Bounds on the spin states of a ligand-bridged ring of three spin-1/2 ions, with a hole

The cluster has six orbitals and eight electrons, with model parameters in eV:
- ions A, B and C: orbital d₁ at ε = −6; U = 8
- ligands L, M and P: orbital p at ε = −4; U = 4
Each atom has Σ εᵢnᵢ + U Σ nᵢ↑nᵢ↓. The hopping −t Σσ (c†ᵢσ cⱼσ + h.c.) has t = 1.2 for A(d₁)–L(p), B(d₁)–L(p), B(d₁)–M(p), C(d₁)–M(p), C(d₁)–P(p) and A(d₁)–P(p); t = −0.3 for L(p)–M(p), M(p)–P(p) and P(p)–L(p).

E(S) is this finite model's lowest energy with total spin S, measured from −30 eV, the rounded minimum without hopping. Which spin is lowest, and how much of the Hilbert space does a proof need?

Bounds are rounded outwards (lower ones down, upper ones up, after a tiny safety margin that can shift even round values). Unless stated otherwise, differences and percentages come from the printed numbers.

Write n(s) for an atom with n electrons and spin s. The atomic multiplets used below are
- A, B and C: 0(0) at 0; 1(1/2) at −6; 2(0) at −4
- L, M and P: 0(0) at 0; 1(1/2) at −4; 2(0) at −4

Sort the states of spin S into classes by the multiplet on each atom, merging classes that differ by a symmetry of the bond pattern. If a state's parts have lengths xₖ, then ⟨H⟩ ≥ Σ fₖxₖ² − 2Σ τₖₗxₖxₗ, where fₖ is class k's atomic energy and τₖₗ, for l < k, is the norm of the hopping between two classes. So this comparison matrix's lowest eigenvalue bounds E(S) from below. The matrix has 20 classes for S = 0, 16 classes for S = 1 and four classes for S = 2, of which the table lists the main ones. Hopping within a class lowers f by the amount shown.

class | A L B M C P | f | τ to earlier rows, S = 0 | τ to earlier rows, S = 1 | τ to earlier rows, S = 2 | x² at the bound, S = 1 | true weight
1 | 1(1/2) 2(0) 1(1/2) 2(0) 1(1/2) 1(1/2) | 0 | 0.600 within | 0.600 within | 0.600 within | 0.380 | 0.472
2 | 2(0) 1(1/2) 1(1/2) 2(0) 1(1/2) 1(1/2) | 2 | 2.40 to 1 | 2.40 to 1 | 2.08 to 1 | 0.170 | 0.171
3 | 2(0) 2(0) 1(1/2) 1(1/2) 1(1/2) 1(1/2) | 2 | 1.70 to 1, 0.424 to 2, 0.300 within | 1.70 to 1, 0.424 to 2, 0.300 within | 1.70 to 1, 0.424 to 2, 0.300 within | 0.193 | 0.144
4 | 2(0) 1(1/2) 2(0) 1(1/2) 1(1/2) 1(1/2) | 4 | 2.40 to 2, 1.70 to 3 | 2.40 to 2, 1.70 to 3 | 2.08 to 2, 1.70 to 3 | 0.066 | 0.049
5 | 1(1/2) 2(0) 1(1/2) 2(0) 0(0) 2(0) | 6 | 2.68 to 1 | 2.94 to 1 | no such state | 0.042 | 0.055
6 | 2(0) 2(0) 1(1/2) 2(0) 1(1/2) 0(0) | 6 | 2.08 to 1, 0.600 to 2, 0.424 to 3 | 2.08 to 1, 0.600 to 2, 0.424 to 3 | no such state | 0.043 | 0.044
7 | 2(0) 2(0) 0(0) 2(0) 1(1/2) 1(1/2) | 8 | 2.40 to 2, 1.70 to 3, 1.70 to 5 | 1.70 to 2, 1.70 to 3, 1.70 to 5 | no such state | 0.022 | 0.019
8 | 2(0) 2(0) 1(1/2) 0(0) 2(0) 1(1/2) | 8 | 1.70 to 3, 0.600 to 4, 1.20 to 6 | 1.70 to 3, 0.600 to 4, 1.20 to 6 | no such state | 0.014 | 0.007
9 | 2(0) 2(0) 1(1/2) 1(1/2) 0(0) 2(0) | 8 | 1.70 to 3, 0.300 to 7 | 1.70 to 3, 0.300 to 7 | no such state | 0.006 | 0.0004
10 | 2(0) 2(0) 1(1/2) 1(1/2) 2(0) 0(0) | 8 | 2.40 to 2, 1.70 to 3, 0.520 to 4, 1.20 to 6, 0.300 to 8, 0.300 within | 1.70 to 2, 1.70 to 3, 0.520 to 4, 1.20 to 6, 0.300 to 8, 0.300 within | no such state | 0.025 | 0.012
11 | 2(0) 2(0) 1(1/2) 2(0) 0(0) 1(1/2) | 8 | 1.70 to 3, 1.70 to 5, 1.20 to 6, 0.300 to 7, 0.300 to 9 | 1.70 to 3, 1.70 to 5, 1.20 to 6, 0.300 to 7, 0.300 to 9 | no such state | 0.014 | 0.012
12 | 2(0) 2(0) 2(0) 1(1/2) 1(1/2) 0(0) | 8 | 1.70 to 3, 0.520 to 4, 1.20 to 6, 0.300 to 8, 0.300 within | 1.70 to 3, 0.520 to 4, 1.20 to 6, 0.300 to 8, 0.300 within | no such state | 0.009 | 0.007
13 | 2(0) 1(1/2) 2(0) 1(1/2) 2(0) 0(0) | 10 | 2.68 to 4, 1.70 to 8, 1.70 to 10, 0.300 within | 2.94 to 4, 1.70 to 8, 1.70 to 10, 0.600 within | no such state | 0.007 | 0.004
14 | 2(0) 2(0) 0(0) 1(1/2) 2(0) 1(1/2) | 10 | 2.08 to 4, 1.20 to 7, 1.20 to 8, 1.20 to 9, 1.20 to 11, 0.300 within | 2.08 to 4, 1.20 to 7, 1.20 to 8, 1.20 to 9, 1.20 to 11, 0.300 within | no such state | 0.005 | 0.003
the rest | … | … | … | … | … | 0.004 | 0.0006

With their entries unrounded, the whole matrices' lowest eigenvalues are at least −5.319, −5.092 and −2.830. Next, keep all states below a cut in f. Alone they give an upper bound. Keeping their coupling to the rest, whose own block is replaced by floors from its comparison matrix, gives a lower bound. For S = 1 the cuts keep 9, 36, 45 and 93 of 105 states. The last row is a verified diagonalization, and the others took 0.3 s in all.

method | E(0) | E(1) | E(2)
classes by charge alone | ≥ −5.319 | ≥ −5.092 | ≥ −2.830
classes by multiplet | ≥ −5.319 | ≥ −5.092 | ≥ −2.830
cut at 1 eV | [−5.319, −0.599] | [−5.092, −0.599] | [−2.673, −0.599]
cut at 3 eV | [−4.695, −2.220] | [−4.924, −2.403] | [−2.013, −1.718]
cut at 6 eV | [−4.351, −2.446] | [−4.500, −2.790] | [−2.013, −2.012]
cut at 10 eV | [−3.987, −3.886] | [−4.359, −4.271] | [−2.013, −2.012]
all states | [−3.9819, −3.9818] | [−4.3565, −4.3564] | [−2.0121, −2.0120]

For S = 1 the multiplet bound misses the last row's upper end by 0.7356 eV, or 17% of |E(1)|, which measures the gain from hopping. Making the true state's couplings between classes all negative accounts for 2% of the unrounded slack; that part is interference around loops of classes. The ground state is a triplet, and the singlet is 374.5 to 374.7 meV higher. Given its upper bound, the rows down to the cut at 6 eV already exclude the other spins shown. Comparing the bounds by multiplet with each other would wrongly favour S = 0.

With every hopping scaled, the bound by multiplet and a numerical eigenvector give these brackets.

factor | E(0) | E(1) | E(2) | width/|E(1)|
0.25 | [−0.536, −0.430] | [−0.542, −0.482] | [−0.362, −0.235] | 12%
0.5 | [−1.747, −1.342] | [−1.725, −1.504] | [−1.045, −0.626] | 15%
1.5 | [−9.519, −7.144] | [−8.995, −7.669] | [−4.807, −3.594] | 17%
2 | [−13.954, −10.546] | [−13.096, −11.175] | [−6.849, −5.246] | 17%